Anharmonic zero-point energy of FSeCl

In dimensionless normal coordinates q ∈ ℝ³, without rotational and Coriolis terms, model FSeCl by H = Σωᵢ(pᵢ² + qᵢ²)/2 + V₃ + V₄ + 0.005Σqᵢ⁶, with pᵢ = −i∂ᵢ. In cm⁻¹, ω₁ = 654 (Se–F stretch), ω₂ = 416 (Se–Cl stretch) and ω₃ = 205 (bend), and

V₃ = −35q₁³ + 8.9q₁²q₂ − 9.3q₁q₂q₃ + 13q₁q₃² − 18q₂³ − 3.5q₂²q₃ − 4.7q₃³,
V₄ = 2.5q₁⁴ − 0.088q₁²q₂² − 3.8q₁²q₃² + q₂⁴ − 0.44q₂²q₃² + 0.37q₃⁴.

These are the leading terms, rounded, of a fit to B3LYP/def2-TZVPP gradients, and the sextic wall is added by hand. Bound the lowest eigenvalue E. All claims are about this model, not about experiment.

Bounds, including any figure marked "at least", are rounded outwards (lower ones down, upper ones up), and the threshold for t is rounded up. Widths and percentages come from the printed numbers.

The wall is needed. Without it, the potential along q = t(1, 0, 1) is 429.5t² − 26.7t³ − 0.93t⁴, negative beyond t = 11.5, so a wave packet moved out there has arbitrarily low energy.

The harmonic ground state has energy 637.5, plus ¾(2.5 + 1 + 0.37) + ¼(−0.088 − 3.8 − 0.44) = 1.8205 from V₄ and 0.028125 from the wall. So E ≤ 639.348625. At second order, V₃'s mean slopes lower this by 46²/1308 + 22.55²/832 + 8.8²/410 = 2.418, and its three-quantum states by 0.753 (0.468 from q₁³). The result, 636.178, is no bound.

For polynomials Wᵢ(q), ‖(∂ᵢ + Wᵢ)ψ‖² ≥ 0 says that pᵢ² ≥ ∂ᵢWᵢ − Wᵢ². So E ≥ L if the potential plus Σωᵢ(∂ᵢWᵢ − Wᵢ²)/2 − L is a sum of squares. A semidefinite program finds W and a Gram matrix of size 20, which are then made exact and checked. The slack is the distance from L to the best upper bound, 636.220, relative to the 3.13 by which the harmonic state lies above that.

terms in Wᵢ | coefficients | L | slack | time
linear | 12 | 449.1 | 5980% | 100 ms
linear, and qᵢ², qᵢ³ | 18 | 616.2 | 640% | 100 ms
any quadratic (without qᵢ³) | 30 | 599.9 | 1160% | 200 ms
cubic in qᵢ and one other mode | 48 | 632.6 | 116% | 200 ms
any cubic | 60 | 636.01 | 6.7% | 200 ms

Ritz's method gives E ≤ 636.952 with up to 2 quanta (10 states), 636.222 with up to 4 quanta (35 states) and 636.220 with up to 6 quanta (84 states). Up to 14 quanta change none of these digits.

The last certificate's largest terms are

W₁ ≈ q₁ − 0.053q₁² − 0.049 + 0.012q₃² + 0.007q₁q₂
W₂ ≈ q₂ − 0.043q₂² − 0.037 + 0.011q₁² − 0.008q₁q₃
W₃ ≈ 0.999q₃ − 0.03 + 0.026q₁q₃ − 0.023q₃² − 0.008q₁²q₃

To first order, −35q₁³ calls for 3·(−35)/1962 = −0.054 as the coefficient of q₁² in W₁; the optimum has −0.053. The dual program is a relaxation: it minimizes the energy over moments of q that obey just these inequalities. The next table gives the fall in L when one Wᵢ alone is kept linear, and uncertified moments for linear W / cubic W / the best Ritz state.

mode | loss | ⟨q⟩ | ⟨q²⟩ | ⟨q⁴⟩
1 (654) | 76 | 0.034 / 0.070 / 0.070 | 0.755 / 0.509 / 0.509 | 79.08 / 0.59 / 0.79
2 (416) | 36 | 0.022 / 0.054 / 0.054 | 0.629 / 0.505 / 0.505 | 28.92 / 0.71 / 0.77
3 (205) | 7.2 | 0.030 / 0.044 / 0.043 | 0.867 / 0.505 / 0.505 | 91.25 / 0.77 / 0.77

Of the first row's slack, the second row (one-mode terms) removes 89%, and the fourth (those and pairs of modes) 98.1%. For this model of FSeCl, 636.01 ≤ E ≤ 636.220, a width of 0.033% of E. The harmonic value 637.5 is too high by at least 1.2, and the second-order one is not excluded. With the wall raised from 0.005, the same methods give [636.15, 636.28] (width 0.13) at 0.015 and [636.32, 636.49] (width 0.17) at 0.05.

Gaps and ratios use the printed bounds unless stated. Intermediate decimals and uncertified values are each rounded from full precision. The final lower bound is the row 'any cubic', and needs its whole certificate, not just the terms printed.